Bose–Bose mixture on the zigzag chain at filling 1/2 + 1/2

Each site of the infinite zigzag chain (short bonds join i to i + 1, and long bonds i to i + 2) holds any number of bosons a and b, with n = n_a + n_b. A site has 2 short bonds and 2 long bonds.
H = −Σ_short K_ij − 0.1 Σ_long K_ij + Σ u_i, with K_ij = a_i†a_j + b_i†b_j + h.c. and u = 4n_a(n_a − 1) + 4n_b(n_b − 1) − 4n_a n_b.
Bound e, the lowest energy per site at mean density ⟨n_a⟩ = 1/2 and ⟨n_b⟩ = 1/2.

Bounds and percentage ranges are rounded outwards (lower ends down, upper ends up). Gaps and other percentages come from the printed numbers.

Anderson's bound writes H as a sum of overlapping cluster Hamiltonians h, each at least its lowest level. A chemical potential handles the density: replacing u by v = u + 3n shifts e by 3. Each h conserves N = Σ n, so small N can be diagonalized (levels at or near the minimum are rounded down, to certified floors). For the tail of large N, h is bounded by a sum of one-site floors, since ±K_ij ≤ n_i + n_j, and minimizing over the composition gives u ≥ n² − 4n.
A short bond has h = −K₁₂ + (5/11)(v₁ + v₂). On |a, b⟩, |ab, 0⟩ (symmetrized) it is [30/11, −2; −2, 10/11]. For N = 0…6 the lowest levels, with their (N_a, N_b), are 0, 0.364 (1, 0), −0.3788 (1, 1), 0.299 (2, 1), 0.002 (2, 2), 1.714 (3, 2), 2.48 (3, 3). For whole n the floor is (5/11)n² − (16/11)n ≥ 2n − 72/11 on each end, so h ≥ 2N − 144/11, which is at least 0.909 from N = 7 on.
A long bond has 0.1 times the h of a short bond.
So e ≥ −3 − 0.3788 − 0.0379 ≥ −3.417.

Trial states bound e from above. The best Gutzwiller product of one-site states that was found has probabilities P(0), P(1), … ≈ 0.371, 0.295, 0.300, 0.032, 0.002, <0.001, … with |⟨a⟩| = 0.59 and |⟨b⟩| = 0.59. From its unrounded amplitudes, on-site energy −1.1066 and hopping −1.5339 give e ≤ −2.640. Products of clusters of 2 sites, holding 1/2 of the short bonds, give −2.709. Matrix-product states of bond dimension 2, 4 and 8 give −2.767, −2.836 and −2.849.

In the table, a cluster's bonds first have equal weights within a class, each with its share of its ends. Then each u, n_a, n_b and bond gets its own weight. The chemical potential is optimized for every entry. Sectors up to the listed N are certified one by one, on symmetric states, which hold the lowest level by Perron–Frobenius. Gaps from the reweighted bounds to −2.849 are relative to T = 1.61, the size of the hopping energy in the matrix-product state.
clusters | sites | N ≤ | states in the largest sector | e ≥ (equal) | e ≥ (reweighted) | gap | seconds
bonds | 2, 2 | 18 | 50 | −3.417 | −3.417 | 35% | 1
pairs of adjacent bonds of one class | 3, 3 | 11 | 300 | −3.104 | −3.090 | 15% | 2
triangles | 3 | 11 | 300 | −3.092 | −3.085 | 15% | 1
two triangles on one bond | 4 | 18 | 24200 | −3.030 | −3.004 | 9.6% | 100

Once averaged over the lattice's symmetries, a state has the same ⟨n⟩, ⟨u⟩ and ⟨K⟩ throughout each class, and reweighting exploits that. The optimum of the equally weighted two triangles on one bond has these uncertified averages:
part | averages | its best share of the class's u or K
α: 2 sites of degree 2 | ⟨n⟩ = 1.00, ⟨u⟩ = −1.38 | 0.18
β: 2 sites of degree 3 | ⟨n⟩ = 1.00, ⟨u⟩ = −1.25 | 0.82
2 short bonds α–β | ⟨K⟩ = 1.65 | 0.51
2 long bonds α–β | ⟨K⟩ = 1.34 | 1.00
1 short bond β–β | ⟨K⟩ = 1.49 | 0.49
After reweighting, ⟨u⟩ = −1.27 on sites, ⟨K⟩ = 1.59 on short bonds and ⟨K⟩ = 1.46 on long bonds. Leaving the weights of n, of u or of the bonds unoptimized gives −3.024, −3.023 or −3.023. With all weights free, also making equivalent sites agree on every P(n) up to n = 4 gives −3.003. At the reweighted optimum (−3.004) the 4-site cluster has N = 4, and P(n) ≈ 0.369, 0.283, 0.328, 0.019, 0.001, <0.001, … on a site of degree 3, against 0.377, 0.273, 0.325, 0.024, 0.001, <0.001, … in the matrix-product state. Thus −3.003 ≤ e ≤ −2.849, and the Gutzwiller bound is too high by 12% to 23% of T.

With the hopping scaled by s, using reweighted triangles:
s | e ≥ | Gutzwiller e ≤
1/4 | −2.075 | −1.999
1/2 | −2.309 | −2.038
3/4 | −2.663 | −2.287
5/4 | −3.546 | −3.045
3/2 | −4.029 | −3.482
2 | −5.036 | −4.414
As e is concave in s, the true hopping energy at s = 1 is at least (−5.036 + 2.849)/1 = −2.187 and at most (−2.849 + 2.309)/0.5 = −1.08.